Glauber dynamics of the Ising ferromagnet in a field on the three-leg tube

Every site of the three-leg tube (each site has 2 leg bonds and 2 rung bonds) has a spin + or −. A configuration's weight has a factor 4 per leg bond with equal spins, 6/5 per rung bond with equal spins and 5 per +. At rate 1 each site is redrawn given the rest. Bound the generator's least nonzero decay rate Δ, for all large periodic systems whose length is a multiple of 6 cells.

All bounds and ranges are rounded outwards (lower limits down, upper ones up). The percentage width comes from the printed bounds.

Dobrushin's bound. A one-site difference between two coupled copies heals at rate 1. It spreads to a neighbour no faster than its influence, the total variation by which it changes that neighbour's law. So Δ ≥ 1 − Σ influence. Throughout, outside neighbours are treated as independent, even if shared or adjacent, which only adds cases. A site's law, as one neighbour (the partner) changes, with one row for each value of its odds:
other neighbours | odds +:− without the partner | P(+) if the partner is +, − | influence (decimals rounded up)
leg bond:
leg +, rung ++ | 144:5 | 576/581, 36/41 | 0.1134
leg +, rung +− | 20:1 | 80/81, 5/6 | 25/162
leg +, rung −− | 125:9 | 500/509, 125/161 | 0.2060
leg −, rung ++ | 9:5 | 36/41, 9/29 | 675/1189
leg −, rung +− | 5:4 | 5/6, 5/21 | 25/42
leg −, rung −− | 125:144 | 125/161, 125/701 | 0.5981
rung bond:
leg ++, rung + | 96:1 | 576/581, 80/81 | 176/47061
leg ++, rung − | 200:3 | 80/81, 500/509 | 220/41229
leg +−, rung + | 6:1 | 36/41, 5/6 | 11/246
leg +−, rung − | 25:6 | 5/6, 125/161 | 55/966
leg −−, rung + | 3:8 | 9/29, 5/21 | 44/609
leg −−, rung − | 25:96 | 5/21, 125/701 | 880/14721
With the largest influences rounded up, 1 − (2·0.5981 + 2·44/609) is about −0.34, so it fails.

Pairs. Minus the generator is a sum H of projectors hₓ = 1 − (conditional average over site x), which commute unless adjacent, so H² ≥ H + Σ{h,h′} over bonds. Also {h,h′} ≥ −c(h + h′), with c the two sites' maximal correlation given the rest. The largest distinct values:
bond | their odds without each other | joint weights | c²
leg | 125:144, 125:144 | [[15625,4500], [4500,20736]] | 0.3577
rung | 3:8, 3:8 | [[9,20], [20,64]] | 176²/(29·84·29·84) = 1936/370881
So the largest c on each bond equals the largest influence, and this gains nothing on Dobrushin.

The coefficient of h may depend on the other sites, which h leaves alone. An exact check shows {h,h′} + ah + a′h′ ≥ 0 with these a, listed by the site's odds without its partner, for partner +, −:
leg bond: 144:5 → 0.477, 0.006; 20:1 → 0.477, 0.04; 125:9 → 0.478, 0.083; 125:144 → 0.829, 0.437; 9:5 → 0.855, 0.345; 5:4 → 0.836, 0.396
rung bond: 96:1 → 0.004, 0.002; 200:3 → 0.006, 0.003; 6:1 → 0.05, 0.019; 25:6 → 0.067, 0.025; 25:96 → 0.121, 0.044; 3:8 → 0.136, 0.049
Over its bonds, a site's a add up, for example, to 0.006 + 0.855 + 2·0.05 = 0.961 amid leg +−, rung ++; 0.04 + 0.836 + 0.019 + 0.067 = 0.962 amid leg +−, rung +−; 2·0.478 + 2·0.003 = 0.962 amid leg ++, rung −−; 0.083 + 0.829 + 2·0.025 = 0.962 amid leg +−, rung −−; 2·0.345 + 2·0.136 = 0.962 amid leg −−, rung ++; 2·0.396 + 0.121 + 0.049 = 0.962 amid leg −−, rung +−; 2·0.437 + 2·0.044 = 0.962 amid leg −−, rung −−. The largest possible sum is 0.962, so Δ ≥ 0.038.

Clusters. A semidefinite program shares the products in H² among the bonds and the connected sets of k sites, so that each set's Σb{h,h′} + Σah is ≥ 0 for every boundary. Then Δ ≥ 1 − Σa, summed over the sets that contain a site.
k | shapes | boundary cases | Δ ≥ (each a constant) | Δ ≥ (each a depends on the neighbours) | unknowns in the latter | seconds
2 | 2 | 42 | fails (≈ −0.34) | 0.0399 | 24 | 0.07
3 | 3 | 259 | fails (≈ −0.076) | 0.316 | 100 | 0.9
4 | 7 | 1645 | 0.0801 | 0.513 | 273 | 24
Without the positive products of non-neighbours, k = 4 gives 0.101.

Upper bound. Δ ≤ ⟨H²⟩/⟨H⟩ for any test function. Take Σεₓuₓ, with u = 1, −1 on +, − and ε of one sign. With dₓ = hₓuₓ, the ratio is 1 + 2Σ_bonds Re(ε*ε′)⟨dd′⟩/Σ_sites |ε|²⟨d²⟩. Each average lies between its extremes over all boundary conditions of a surrounding patch:
patch | ⟨d²⟩ | ⟨dd′⟩ leg | ⟨dd′⟩ rung | Δ ≤
8 sites (0.01 s) | 0.042 to 0.232 | −0.0622 to −0.0053 | −0.00599 to −0.00019 | 0.953
10 sites (0.02 s) | 0.042 to 0.129 | −0.0388 to −0.0053 | −0.00272 to −0.00019 | 0.915
14 sites (0.03 s) | 0.0434 to 0.0635 | −0.00973 to −0.00545 | −0.000467 to −0.000207 | 0.822
20 sites (1 s) | 0.0435 to 0.0461 | −0.006 to −0.00547 | −0.000236 to −0.000208 | 0.754
Per cell, the last is 1 + (−6·0.00547 − 6·0.000208)/(3·0.0461). So 0.513 ≤ Δ ≤ 0.754, a width of 32% of the upper bound.